Conditions for an energy difference from 2-RDM bounds: 7 electrons in 6 orbitals of the vinoxy radical with its H4–C1–C2–O dihedral at 90°

The vinoxy radical (C₂H₃O, SMILES [CH2]C=O, with its heavy atoms numbered from the left), turned about its C1–C2 bond so that the dihedral H4–C1–C2–O is 90° (from 0°). Bond lengths in Å: C1–C2 1.41; C2–O 1.23. We keep 7 electrons in 6 atom-centred combinations of ROHF/def2-SVP orbitals of the doublet, and freeze the other 16. They are 1 = sp(C1→C2), 2 = sp(C2→C1), 3 = p(C2), 4 = p(O), 5 = p′(O), 6 = p(C1).

H = Σ h_pq E_pq + ½ Σ (pq|rs)(E_pq E_rs − δ_qr E_ps), where E_pq = a_p†a_q + b_p†b_q, and a and b annihilate up and down electrons. Our bounds are for this finite model, defined by these rounded integrals, with h_pq = h_qp, (pq|rs) = (qp|rs) = (rs|pq) and all others zero. Repulsion integrals under 2 were replaced by their mean field. All energies are in millihartree.
h11 = −2673, h22 = −2997, h33 = −2760, h44 = −3231, h55 = −3233, h66 = −2301, h12 = −573, h13 = −1, h15 = −19, h16 = 52, h23 = 1, h25 = 104, h26 = 46, h34 = −119, h56 = −4
(11|11) = 822, (11|22) = 540, (11|33) = 398, (11|44) = 254, (11|55) = 257, (11|66) = 574, (22|22) = 851, (22|33) = 631, (22|44) = 351, (22|55) = 357, (22|66) = 386, (33|33) = 634, (33|44) = 374, (33|55) = 367, (33|66) = 314, (44|44) = 805, (44|55) = 713, (44|66) = 227, (55|55) = 779, (55|66) = 230, (66|66) = 541
(12|12) = 18, (13|13) = 2, (16|16) = 62, (23|23) = 67, (25|25) = 5, (26|26) = 5, (34|34) = 7, (35|35) = 2, (36|36) = 2, (45|45) = 39
(11|12) = 28, (11|16) = 5, (11|25) = 15, (11|26) = −5, (11|34) = −10, (11|56) = −2, (22|12) = 26, (22|15) = 5, (22|25) = 25, (22|26) = −7, (22|34) = −17, (22|56) = 3, (33|15) = 4, (33|25) = 7, (33|26) = −3, (33|34) = −9, (33|56) = 2, (44|12) = −4, (44|15) = −9, (44|16) = −14, (44|25) = −2, (44|26) = −10, (44|34) = −14, (44|56) = −7, (55|12) = −4, (55|15) = −10, (55|16) = −15, (55|25) = −3, (55|26) = −10, (55|34) = −12, (55|56) = −7, (66|12) = 5, (66|15) = −2, (66|16) = 4, (66|25) = 7, (66|26) = −3, (66|34) = −6, (66|56) = −3
(12|25) = 3, (14|23) = 2, (16|25) = 3, (16|26) = 6, (16|34) = −2, (16|56) = −2, (23|24) = −6, (23|35) = 3, (23|36) = −3, (23|45) = −3, (25|34) = −4

Let Δ be the energy of the lowest singlet with 8 electrons less that of the lowest doublet with 7, which is the energy of attaching an electron within these orbitals. The difference of two lower bounds only estimates Δ. A rigorous window takes each lower bound against the other state's upper bound, so its width is the sum of the two gaps. Which conditions narrow it? The variational 2-RDM (two-electron reduced density matrix) lower bound, or bootstrap, is a semidefinite program. Its unknowns are the one- and two-body moments (expectation values), and it minimizes ⟨H⟩ under conditions that the true state meets. The moments that it finds, the minimizer, need not be those of any state. They can be taken real, and averaged over spin rotations. For an open shell, averaging over rotations makes the program smaller but the bound weaker. We start with the sum rules ⟨N⟩ = 7, ⟨E_pq N⟩ = 7⟨E_pq⟩ and ⟨S²⟩ = ¾ for the doublet, or ⟨N⟩ = 8, ⟨E_pq N⟩ = 8⟨E_pq⟩ and ⟨S²⟩ = 0 for the singlet, and with ⟨O†O⟩ ≥ 0 for every O that removes two electrons (the P condition), adds two (Q) or moves one (G). At each step we try further conditions, going on to larger ones, up to a limit, if none gains much. We shortlist them by their results, and from that list keep for both states the cheapest that narrows the window at least half as much as the best. Where a cost differs between the states we give the larger.

For orbital 1, say, α1 = a1†a1, β1 = b1†b1, α1′ = 1 − α1, n1 = E11, m1 = 2 − n1, q1 = n1 − 1, S1 is its spin, and z1 and s1 project on zero and single occupation. Numbers are computed in floating point unless they are called proved. Proved bounds are rounded outwards. Unproved energies and gains can be off by 1 in their last digit, as we round them so that they add up. Working uses the printed numbers, an expectation value given without working uses the unrounded moments, and a 0 may be a small number rounded.

The upper bounds come from trial states. Their main configurations are given as the number of electrons in each orbital, with their weights rounded down.
With 7 electrons, the lowest doublet eigenvector is at −13116.377, with 111121 34.1%, 110221 16.9%, 201121 13.5%, 021121 12.4%, 020221 6.9%, 200221 5.9%.
With 8 electrons, the lowest singlet eigenvector is at −12985.629, with 111122 30.3%, 110222 21.5%, 021122 14.5%, 020222 11.6%, 201122 9.2%, 200222 5.8%.
They put Δ at 130.748.

Step 1. P, Q and G leave gaps of 5.295 and 1.733. So the difference of the two lower bounds has an error of +3.562, and the window on Δ has width 7.028.

We look at the doublet. We show a few of the moments, rounded, in units of 10⁻⁴. We mostly pick ones that differ a lot from the trial state's, or that a test below depends on.
moment | meaning | trial state | minimizer
q6 | excess electrons in p(C1) | 42 | 105
q1q6 | excess electrons in sp(C1→C2) times excess electrons in p(C1) | −6 | −49
S1·S2 | spin correlation of sp(C1→C2) and sp(C2→C1) | −4071 | −4124
S1·S5 | spin correlation of sp(C1→C2) and p′(O) | −154 | −177
S3·S6 | spin correlation of p(C2) and p(C1) | 3 | 253
S4·S6 | spin correlation of p(O) and p(C1) | −3 | −214
E25 | an electron from p′(O) to sp(C2→C1) | −1874 | −1930
Against the trial state, the minimizer changes the terms of H that move no electrons by −6.94. Among the others, it saves most on moving an electron from p′(O) to sp(C2→C1) (−1.46), then a pair from sp(C2→C1) to p(C2) (−0.98), then an electron from p′(O) to sp(C1→C2) (−0.75).

To find the numbered tests, we scan thousands of simple inequalities at the minimizer, and pick a few that it breaks, favouring short ones with a large estimated gain.

(1) An odd number of electrons in p′(O) leaves a net spin. With Y = m5 − 1 and T = 2 S1 + 2 S2 + S5, Y + 2Tz is odd, so its square is at least 1, and averaging over rotations gives 3Y² + 4T² ≥ 3.
⟨Y²⟩ = ⟨1 − m5 + 2 z5⟩ = 10000 − 511 + 2(4) = 9497
⟨T²⟩ = ⟨3 s1 + 3 s2 + ¾ s5 + 8 S1·S2 + 4 S1·S5 + 4 S2·S5⟩ = 3(5723) + 3(5674) + ¾(502) + 8(−4124) + 4(−177) + 4(−134) = 331.5
⟨3Y² + 4T² − 3⟩ = 3(9497) + 4(331.5) − 30000 = −183, which is impossible. The trial state gives 622.

(2) X = q1 + q2 + q6, the electrons in sp(C1→C2), sp(C2→C1) and p(C1) less 3, takes integer values, so X² ≥ X.
⟨X⟩ = ⟨q1 + q2 + q6⟩ = 189 + 191 + 105 = 485
⟨X²⟩ = ⟨3 − s1 − s2 − s6 + 2 q1q2 + 2 q1q6 + 2 q2q6⟩ = 30000 − 5723 − 5674 − 9894 + 2(−4104) + 2(−49) + 2(34) = 471
⟨½X(X − 1)⟩ = ½(471) − ½(485) = −7, which is impossible. The trial state gives 6.1.

We look at the singlet.
moment | meaning | trial state | minimizer
s1 | sp(C1→C2) singly occupied | 5577 | 5628
s2 | sp(C2→C1) singly occupied | 5513 | 5561
S1·S3 | spin correlation of sp(C1→C2) and p(C2) | −100 | −175
S2·S3 | spin correlation of sp(C2→C1) and p(C2) | 97 | 172
E16² | a pair from p(C1) to sp(C1→C2) | −196 | −269
Against the trial state, the minimizer changes the terms of H that move no electrons by −3.18. Among the others, it saves most on moving a pair from p(C1) to sp(C1→C2) (−0.45), then an electron from p′(O) to sp(C2→C1) (−0.14).

Erdahl's T1 condition is ⟨O†O + OO†⟩ ≥ 0 for any sum O of products of three annihilators. The three-body terms cancel.
(3) This tests the amplitude for moving an electron from sp(C1→C2) to sp(C2→C1) with the T1 operators u = a1b1a2, v = a1a2b2 and w = a1a6b6, writing (u,v) for ⟨u†v + vu†⟩.
(u,u) = ⟨α1β1α2 + α1′β1′α2′⟩ = ⟨½ − ½ s1 + ½ q1q2⟩ = 5000 − ½(5628) + ½(−4262) = 55
(v,v) = ⟨α1α2β2 + α1′α2′β2′⟩ = ⟨½ − ½ s2 + ½ q1q2⟩ = 5000 − ½(5561) + ½(−4262) = 88.5
(w,w) = ⟨α1α6β6 + α1′α6′β6′⟩ = ⟨½ + ½ q1 − ½ m6 + z6 − ½ q1m6⟩ = 5000 + ½(−1012) − ½(46) + 7 − ½(20) = 4468
(u,v) = ⟨b2†b1 − b2†b1α1 − b2†b1α2⟩ = ⟨−½ E21n2 + ½ E21m1⟩ = −½(5546) + ½(5415) = −65.5
(u,w) = ⟨−a2†b1†b6a6⟩ = ⟨−½ E16E26⟩ = −½(270) = −135
(v,w) = ⟨a2†b2†b6a6⟩ = ⟨½ E26²⟩ = ½(−206) = −103
For O = 19u + 15v + w, (O,O) = 361(55) + 225(88.5) + 4468 + 570(−65.5) + 38(−135) + 30(−103) = −1319.5, which is impossible. The trial state gives 3092.

T2 is like T1, but for products of a creator followed by two annihilators. Braces limit O to some orbitals. Three sets in braces give the orbitals for each of O's three factors. Doublet or quartet limits O to that spin. We can ask that a few orbitals have a positive reduced density matrix, with only the electron numbers and spins that the other orbitals can complete. Its higher moments are new unknowns, shared with any other condition on those orbitals.
A condition's cost is its number of Lagrange multipliers: one for an equation or inequality, and r(r + 1)/2 for each spin block with r rows, which makes 2034 for P, Q and G. Its gain is the rise in the bound when we add it and solve again.
To search for good orbitals for a type of condition, we estimate the gains of many choices for one state, solve with up to three of the most promising, and list the best for that state. Other candidates may just take the orbitals of a numbered test. In all we solve with 15 conditions, and list 8.
condition | cost | doublet's gain | singlet's gain | error | width
(2) for every choice of orbitals | 20 | 0.054 | 0.000 | +3.508 | 6.974
T1 on {1}{2,6}{1,2,6} | 22 | 0.067 | 0.038 | +3.533 | 6.923
T1 on {1,2,6} | 37 | 0.082 | 0.040 | +3.520 | 6.906
quartet T1 on {1,2,3,4,5} | 55 | 0.553 | 0.000 | +3.009 | 6.475
density matrix of {1,2,5} | 104 | 1.093 | 0.060 | +2.529 | 5.875
T2 on {3,4}†{1,2,5}{1,2,5} | 192 | 1.053 | 0.332 | +2.841 | 5.643
T1 on {1,2,5,6} | 220 | 1.532 | 0.185 | +2.215 | 5.311
T2 on {1,2,3,4,5,6}†{1}{2,5} | 378 | 0.854 | 0.135 | +2.843 | 6.039
We keep the density matrix of {1,2,5}, and the gaps become 4.202 and 1.673.

Step 2. The doublet has the larger gap.
moment | meaning | trial state | minimizer
S1·S6 | spin correlation of sp(C1→C2) and p(C1) | 233 | 436
S2·S3 | spin correlation of sp(C2→C1) and p(C2) | 117 | 188
S2·S6 | spin correlation of sp(C2→C1) and p(C1) | −232 | −446
S3·S6 | spin correlation of p(C2) and p(C1) | 3 | 106
E32² | a pair from sp(C2→C1) to p(C2) | −71 | −217

The negative eigenvalues of the whole T1 matrix, over spin orbitals, add up to −852 in those units, with most weight on products of the orbitals 123 (13%), 126 (12%), 346 (8%) and 124 (6%). Those of T2 add up to −3621, led by 4†12 (6%), 3†12 (4%), 3†34 (3%) and 2†12 (3%).

(4) An odd number of electrons in p(C1) leaves a net spin. With Y = q6 and T = 2 S3 + 2 S4 − S6, Y + 2Tz is odd, so 3Y² + 4T² ≥ 3.
⟨Y²⟩ = ⟨1 − s6⟩ = 10000 − 9910 = 90
⟨T²⟩ = ⟨3 s3 + 3 s4 + ¾ s6 + 8 S3·S4 − 4 S3·S6 − 4 S4·S6⟩ = 3(6203) + 3(6206) + ¾(9910) + 8(−4649) − 4(106) − 4(−69) = 7319.5
⟨3Y² + 4T² − 3⟩ = 3(90) + 4(7319.5) − 30000 = −452, which is impossible. The trial state gives 188.

(5) This tests the amplitude for moving an electron from p(C2) to p(O) with the T1 operators u = a1a2b3, v = a1a2b4 and w = a1b2a3.
(u,u) = ⟨α1α2β3 + α1′α2′β3′⟩ = ⟨¼ + ¼ q1q2 + ¼ q1q3 + ¼ q2q3 + ⅓ S1·S2 − ⅓ S1·S3 − ⅓ S2·S3⟩ = 39
(v,v) = ⟨α1α2β4 + α1′α2′β4′⟩ = ⟨¼ + ¼ q1q2 + ¼ q1q4 + ¼ q2q4 + ⅓ S1·S2 − ⅓ S1·S4 − ⅓ S2·S4⟩ = 158
(w,w) = ⟨α1β2α3 + α1′β2′α3′⟩ = ⟨¼ + ¼ q1q2 + ¼ q1q3 + ¼ q2q3 − ⅓ S1·S2 + ⅓ S1·S3 − ⅓ S2·S3⟩ = 2668
(u,v) = ⟨−b4†b3 + b4†b3α1 + b4†b3α2⟩ = ⟨⅙ E43 + ⅓ E43q1 + ⅓ E43q2 + ⅙ E13E41 + ⅙ E23E42⟩ = 99
(u,w) = ⟨−a2†b3†b2a3⟩ = ⟨⅔ S2·S3⟩ = 126
(v,w) = ⟨−a2†b4†b2a3⟩ = ⟨−⅙ E43 − ⅙ E43q2 − ⅓ E23E42⟩ = 33
For O = 19u − 10v − w, (O,O) = 361(39) + 100(158) + 2668 − 380(99) − 38(126) + 20(33) = −9201, which is impossible. The trial state gives 5483.

We solve with 14 conditions, and list 9.
condition | cost | doublet's gain | singlet's gain | error | width
(5) with any coefficients | 6 | 0.167 | 0.000 | +2.362 | 5.708
T1 on {1}{2}{3,4} | 13 | 0.216 | 0.003 | +2.316 | 5.656
T2 on {3,4}†{1,2}{1,2} | 39 | 0.181 | 0.194 | +2.542 | 5.500
T2 on {1,2} | 39 | 0.000 | 0.000 | +2.529 | 5.875
(4) for every choice of orbitals | 60 | 0.028 | 0.000 | +2.501 | 5.847
density matrix of {3,4,6} | 104 | 0.159 | 0.007 | +2.377 | 5.709
T1 on {1,2,5,6} | 220 | 0.829 | 0.149 | +1.849 | 4.897
quartet T2 on {1,2,3,4} | 300 | 0.508 | 0.619 | +2.640 | 4.748
density matrices of {1,2,3}, {1,2,6} and {1,3,4} | 312 | 1.287 | 1.443 | +2.685 | 3.145
We keep the density matrices of {1,2,3}, {1,2,6} and {1,3,4}, and the gaps become 2.915 and 0.230.

Step 3. The doublet has the larger gap.
moment | meaning | trial state | minimizer
S1·S6 | spin correlation of sp(C1→C2) and p(C1) | 233 | 323
S2·S4 | spin correlation of sp(C2→C1) and p(O) | −122 | −200
E25 | an electron from p′(O) to sp(C2→C1) | −1874 | −1922
E32² | a pair from sp(C2→C1) to p(C2) | −71 | −150
E43q1 | an electron from p(C2) to p(O), times excess electrons in sp(C1→C2) | 198 | 265

(6) This tests the amplitude for moving an electron from p(C2) to p(O) with the T1 operators u = a1a2a4, v = a1a2a3 and w = a1a4a5.
(u,u) = ⟨α1α2α4 + α1′α2′α4′⟩ = ⟨¼ + ¼ q1q2 + ¼ q1q4 + ¼ q2q4 + ⅓ S1·S2 + ⅓ S1·S4 + ⅓ S2·S4⟩ = 158
(v,v) = ⟨α1α2α3 + α1′α2′α3′⟩ = ⟨¼ + ¼ q1q2 + ¼ q1q3 + ¼ q2q3 + ⅓ S1·S2 + ⅓ S1·S3 + ⅓ S2·S3⟩ = 49
(w,w) = ⟨α1α4α5 + α1′α4′α5′⟩ = ⟨¼ + ¼ q1 + ¼ q4 + ¼ q1q4 − ¼ q1m5 − ¼ q4m5 + ⅓ S1·S4 + ⅓ S1·S5 + ⅓ S4·S5⟩ = 3098
(u,v) = ⟨−a4†a3 + a4†a3α1 + a4†a3α2⟩ = ⟨−⅙ E43 + ⅙ E43q1 + ⅙ E43q2 − ⅙ E13E41 − ⅙ E23E42⟩ = 100
(u,w) = ⟨a2†a5 − a2†a5α1 − a2†a5α4⟩ = ⟨⅙ E25 − ⅙ E25q1 − ⅙ E25q4 + ⅙ E15E21 + ⅙ E45E24⟩ = 675
(v,w) = ⟨a2†a3†a5a4⟩ = ⟨⅙ E24E35 − ⅙ E34E25⟩ = 320
For O = 8u − 7v − w, (O,O) = 64(158) + 49(49) + 3098 − 112(100) − 16(675) + 14(320) = −1909, which is impossible. The trial state gives 579. Mixing in 1909/2488 ≈ 77% of the trial state would repair it, so alone it can close at most that much of the gap.

We solve with 19 conditions, and list 9.
condition | cost | doublet's gain | singlet's gain | error | width
(6) alone | 1 | 0.127 | 0.000 | +2.558 | 3.018
T2 on {1,2} | 39 | 0.000 | 0.000 | +2.685 | 3.145
T1 on {1}{2,5}{3,4} | 46 | 0.222 | 0.001 | +2.464 | 2.922
quartet T1 | 210 | 0.349 | 0.000 | +2.336 | 2.796
T1 on {1,2,3,4} | 220 | 0.250 | 0.008 | +2.443 | 2.887
T2 on {3,4}†{1,2}{1,2,5,6} | 355 | 0.576 | 0.000 | +2.109 | 2.569
T2 on {3,4,6}†{1,2}{1,2,5,6} | 786 | 0.617 | 0.000 | +2.068 | 2.528
density matrix of {1,2,4,5} | 846 | 1.507 | 0.033 | +1.211 | 1.605
T1 on {1,2,3,4,5} | 875 | 0.688 | 0.043 | +2.040 | 2.414
We keep the density matrix of {1,2,4,5}, and the gaps become 1.408 and 0.197.

Step 4. The doublet has the larger gap.
moment | meaning | trial state | minimizer
S2·S3 | spin correlation of sp(C2→C1) and p(C2) | 117 | 172
S3·S6 | spin correlation of p(C2) and p(C1) | 3 | 36
S4·S6 | spin correlation of p(O) and p(C1) | −3 | −42
E25 | an electron from p′(O) to sp(C2→C1) | −1874 | −1885
E61 | an electron from sp(C1→C2) to p(C1) | −9 | −90

T2′ extends T2 by letting each of its two squares add its own single annihilators, on any of the same orbitals, to O.
We solve with 16 conditions, and list 7.
condition | cost | doublet's gain | singlet's gain | error | width
T2 on {3,4}†{1,2,6}{1,2,6} | 192 | 0.140 | 0.000 | +1.071 | 1.465
quartet T1 | 210 | 0.079 | 0.000 | +1.132 | 1.526
T1 on {1,2,5,6} | 220 | 0.096 | 0.000 | +1.115 | 1.509
T2 on {2,3,4} | 423 | 0.012 | 0.000 | +1.199 | 1.593
density matrix of {1,2,3,6} | 846 | 0.603 | 0.054 | +0.662 | 0.948
T1 on {1,2,3,4,6} | 875 | 0.213 | 0.004 | +1.002 | 1.388
T2′ on {1,2,3,4,6}†{3,4,6}{3,4,6} | 1660 | 0.084 | 0.000 | +1.127 | 1.521
We keep the density matrix of {1,2,3,6}, and the gaps become 0.805 and 0.143.

Step 5. The doublet has the larger gap.
moment | meaning | trial state | minimizer
S3·S6 | spin correlation of p(C2) and p(C1) | 3 | 54
S4·S6 | spin correlation of p(O) and p(C1) | −3 | −77
E25 | an electron from p′(O) to sp(C2→C1) | −1874 | −1886
E61 | an electron from sp(C1→C2) to p(C1) | −9 | −90
E41E64 | electrons from sp(C1→C2) to p(O) and from p(O) to p(C1) | −20 | 37

(7) This tests the amplitude for moving an electron from sp(C1→C2) to p(C1) with the T1 operators u = a3a4a6 and v = a1a3a4.
(u,u) = ⟨α3α4α6 + α3′α4′α6′⟩ = ⟨¼ + ¼ q3q4 + ¼ q3q6 + ¼ q4q6 + ⅓ S3·S4 + ⅓ S3·S6 + ⅓ S4·S6⟩ = 2500 + ¼(−3770) + ¼(−31) + ¼(30) + ⅓(−4658) + ⅓(54) + ⅓(−77) ≈ −3.1, which is already impossible
(v,v) = ⟨α1α3α4 + α1′α3′α4′⟩ = ⟨¼ + ¼ q1q3 + ¼ q1q4 + ¼ q3q4 + ⅓ S1·S3 + ⅓ S1·S4 + ⅓ S3·S4⟩ = 2500 + ¼(72) + ¼(−72) + ¼(−3770) + ⅓(−117) + ⅓(114) + ⅓(−4658) ≈ 3.8
(u,v) = ⟨−a6†a1 + a6†a1α3 + a6†a1α4⟩ = ⟨−⅙ E61 + ⅙ E61q3 + ⅙ E61q4 − ⅙ E31E63 − ⅙ E41E64⟩ = −⅙(−90) + ⅙(−65) + ⅙(65) − ⅙(84) − ⅙(37) ≈ −5.2
For O = 2u + v, (O,O) = 4(−3.1) + 3.8 + 4(−5.2) = −29.4, which is impossible. The trial state gives 13.

We solve with 13 conditions, and list 8.
condition | cost | doublet's gain | singlet's gain | error | width
T2 on {1,2,5}†{3,4}{3,4} | 84 | 0.033 | 0.000 | +0.629 | 0.915
quartet T1 | 210 | 0.015 | 0.000 | +0.647 | 0.933
T1 on {1,3,4,6} | 220 | 0.004 | 0.000 | +0.658 | 0.944
density matrices of {1,3,5}, {2,3,4} and {3,4,6} | 312 | 0.069 | 0.015 | +0.608 | 0.864
T1 on {1,2,3,5,6} | 875 | 0.101 | 0.000 | +0.561 | 0.847
all of T1 | 2695 | 0.396 | 0.047 | +0.313 | 0.505
T2′ on {1,2,5,6} | 2928 | 0.094 | 0.005 | +0.573 | 0.849
T2 on {1,2,3,4,5,6}†{4,6}{1,2,3,4} | 4998 | 0.111 | 0.006 | +0.557 | 0.831
We keep all of T1, and the gaps become 0.409 and 0.096.

For comparison, P, Q and G would leave 1.579 and 0.602 with all of T1 at a cost of 2695, or 0.052 and 0.006 with all of T2′ at a cost of 30201.

For the member of the multiplet with Sz = S, which S₊ annihilates, instead of the average over rotations, P, Q and G alone would cost 5772 and leave an energy gap of 2.956 for the doublet.

For the conditions that we kept, the Lagrange multipliers write H as a constant plus terms with nonnegative expectation values (a sum-of-squares certificate, too long to print). Rounding them and the trial states, checking in exact arithmetic and rounding the result outwards proves −13116.786 ≤ E(doublet) ≤ −13116.376 and −12985.725 ≤ E(singlet) ≤ −12985.628.
So 130.651 ≤ Δ ≤ 131.158.